Ground state of 4 logarithmic charges on the interval (−1, 2) beside 3 fixed charges

4 classical unit charges move on the interval (−1, 2), with the pair energy −ln|x − x′|. Each also has the energy U(x) = −(3/2) ln|x + 1| − 3 ln|x| − (1/2) ln|x − 2|, from a charge 3/2 fixed at −1, a charge 3 fixed at 0 and a charge 1/2 fixed at 2. Find the lowest energy E₀, and how many charges lie on each side of 0.

Bounds, including the cost of any other n, are rounded outwards (lower ones down, upper ones up). Gaps come from the printed bounds.

With the order fixed, and the number n of charges left of 0, every term is convex, so the energy lies above its tangent plane and a stationary point is that sector's minimum. Following Stieltjes, let y = Π(x − x_i). The force on x_i from the other mobile charges is y″/(2y′), and must equal U′ = −(3/2)/(x + 1) − 3/x − (1/2)/(x − 2). So (x³ − x² − 2x)y″ + (10x² − 11x − 12)y′ vanishes at all 4 zeros of y, and is a multiple of y. The leading power fixes the factor as 52x + λ, with λ still free.

Moving 52xy to the left leaves a tridiagonal eigenvalue problem for λ:
1 ↦ −52x
x ↦ −42x² − 11x − 12
x² ↦ −30x³ − 24x² − 28x
x³ ↦ −16x⁴ − 39x³ − 48x²
x⁴ ↦ −56x⁴ − 72x³
The leading minors of λ minus this matrix, by the three-term recursion, are
λ
λ² + 11λ − 624
λ³ + 35λ² − 1536λ − 14976
λ⁴ + 74λ³ − 1611λ² − 90720λ + 314496
λ⁵ + 130λ⁴ + 1381λ³ − 221256λ² − 2996352λ + 34864128

The last has 5 real roots. Each gives a y with a different n, as isolating its zeros in interval arithmetic shows, so every sector is covered. Σx and E use the unrounded zeros.
λ | Σx | zeros | n | E, at least
−94.716 | −2.42 | −0.891, −0.724, −0.514, −0.29 | 4 | 19.1358
−56.79 | −0.049 | −0.862, −0.65, −0.388, 1.851 | 3 | 6.8614
−22.972 | 2.064 | −0.816, −0.533, 1.506, 1.907 | 2 | −0.6793
7.664 | 3.979 | −0.733, 1.142, 1.64, 1.93 | 1 | −4.038290
36.814 | 5.801 | 0.825, 1.322, 1.71, 1.943 | 0 | −3.3885
Each sector attains its E, so −4.038290 ≤ E₀ ≤ −4.038289, with n = 1. Any other n costs at least 0.64 more. For n = 1, y ≈ x⁴ − 3.979x³ + 3.789x² + 1.691x − 2.647.

Cluster bounds, for comparison. Averaging over all subsets of m charges, E is 12/(m(m − 1)) times the mean energy of a subset in the weaker field tU, with t = (m − 1)/3. The same equation gives a subset's minimum. The last column is the gap per pair, relative to the unit coupling.
m | t | best positions | minimum | factor | lower bound | gap
2 | 1/3 | 0.992, 1.907 | −1.03227 | 6 | −6.194 | 36%
3 | 2/3 | −0.731, 1.365, 1.908 | −2.39091 | 2 | −4.782 | 12%